A particle on a graph of seven sites and nine bonds with two leads

A particle hops with amplitude −1 along the bonds 1–2, 1–3, 2–4, 3–5, 3–6, 4–5, 4–6, 5–7, 6–7, and along semi-infinite chains: one at site 2 and one at site 6. The graph's sites have energies ε, and the chains' sites 0. Is the bottom of the spectrum, E₀, a bound state below the band edge −2?
  (a) ε = (0, 0, 0, 0, 0, 0, 0)
  (b) ε = (1, 1, 0, 0, 0, 0, 0)
  (c) ε = (2, 1, 1, 0, 1, 0, 3)
  (d) ε = (0, −1, 0, 1, 0, 0, −1)

Bounds are rounded outwards (lower ones down, upper ones up). Percentages come from the rounded numbers as printed.

(a) No hopping is positive, so for any positive ψ, H minus the ratios Hψ/ψ is a sum of squares. The least ratio is therefore a lower bound, even if ψ is not normalizable. Let ψ change by a factor x with each step out along a chain, where the ratio is then −x − 1/x. With x = 3/7 and ψ = (14, 16, 22, 23, 22, 26, 17), Hψ on the graph is
  −16 − 22 = −38, −14 − 23 − 48/7 = −307/7, −14 − 22 − 26 = −62, −16 − 22 − 26 = −64, −22 − 23 − 17 = −62, −22 − 23 − 17 − 78/7 = −512/7, −22 − 26 = −48
The least ratio is −48/17 there and −58/21 outside, so E₀ ≥ −48/17 ≥ −2.8236.

For an upper bound, take x = 3/7 and ψ = (3, 3, 5, 5, 5, 6, 4). A chain at site i has the amplitudes ψᵢx, ψᵢx², …, which add ψᵢ²x²/(1 − x²) to the squared norm and −2ψᵢ²x/(1 − x²) to the energy. Over the chains Σψᵢ² = 45, so ⟨H⟩ = [−2(9 + 15 + 15 + 25 + 30 + 25 + 30 + 20 + 24) − 45·(21/20)]/[145 + 45·(9/40)] = −3466/1241 ≤ −2.7929. As that is below −2, the particle binds.

Hence −2.8236 ≤ E₀ ≤ −2.7929, a gap of 3.9% of the trial state's binding energy (2.7929 − 2 = 0.7929). Numerically (uncertified) E₀ ≈ −2.7956, so the lower bound has 91% of the slack.

(b) With x = 4/9 and ψ = (7, 7, 16, 16, 17, 20, 14), Hψ is
  7 − 7 − 16 = −16, 7 − 7 − 16 − 28/9 = −172/9, −7 − 17 − 20 = −44, −7 − 17 − 20 = −44, −16 − 16 − 14 = −46, −16 − 16 − 14 − 80/9 = −494/9, −17 − 20 = −37
The least ratio is −11/4 there and −97/36 outside, so E₀ ≥ −11/4 = −2.75.

For an upper bound, take x = 3/7 and ψ = (2, 2, 5, 5, 5, 6, 4). Over the chains Σψᵢ² = 40, so ⟨H⟩ = [−2(4 + 10 + 10 + 25 + 30 + 25 + 30 + 20 + 24) + 4 + 4 − 40·(21/20)]/[135 + 40·(9/40)] = −65/24 ≤ −2.7083. As that is below −2, the particle binds.

Hence −2.75 ≤ E₀ ≤ −2.7083, a gap of 5.9% of the trial state's binding energy (2.7083 − 2 = 0.7083). Numerically E₀ ≈ −2.7109, so the lower bound has 94% of the slack.

(c) With x = 3/5 and ψ = (7, 12, 15, 23, 14, 27, 8), Hψ is
  14 − 12 − 15 = −13, 12 − 7 − 23 − 36/5 = −126/5, 15 − 7 − 14 − 27 = −33, −12 − 14 − 27 = −53, 14 − 15 − 23 − 8 = −32, −15 − 23 − 8 − 81/5 = −311/5, 24 − 14 − 27 = −17
The least ratio is −53/23 there and −34/15 outside, so E₀ ≥ −53/23 ≥ −2.3044.

For an upper bound, take x = 3/5 and ψ = (2, 4, 5, 8, 5, 9, 3). Over the chains Σψᵢ² = 97, so ⟨H⟩ = [−2(8 + 10 + 32 + 25 + 45 + 40 + 72 + 15 + 27) + 8 + 16 + 25 + 25 + 27 − 97·(15/8)]/[224 + 97·(9/16)] ≤ −2.2575. As that is below −2, the particle binds.

Hence −2.3044 ≤ E₀ ≤ −2.2575, a gap of 18% of the trial state's binding energy (2.2575 − 2 = 0.2575). Numerically E₀ ≈ −2.2620, so the lower bound has 90% of the slack.

(d) With x = 2/5 and ψ = (18, 26, 26, 21, 26, 30, 29), Hψ is
  −26 − 26 = −52, −26 − 18 − 21 − 52/5 = −377/5, −18 − 26 − 30 = −74, 21 − 26 − 26 − 30 = −61, −26 − 21 − 29 = −76, −26 − 21 − 29 − 12 = −88, −29 − 26 − 30 = −85
The least ratio is −44/15 there and −29/10 outside, so E₀ ≥ −44/15 ≥ −2.9334.

For an upper bound, take x = 2/5 and ψ = (4, 6, 6, 5, 6, 7, 7). Over the chains Σψᵢ² = 85, so ⟨H⟩ = [−2(24 + 24 + 30 + 36 + 42 + 30 + 35 + 42 + 49) − 36 + 25 − 49 − 85·(20/21)]/[247 + 85·(4/21)] ≤ −2.9064. As that is below −2, the particle binds.

Hence −2.9334 ≤ E₀ ≤ −2.9064, a gap of 3.0% of the trial state's binding energy (2.9064 − 2 = 0.9064). Numerically E₀ ≈ −2.9074, so the lower bound has 96% of the slack.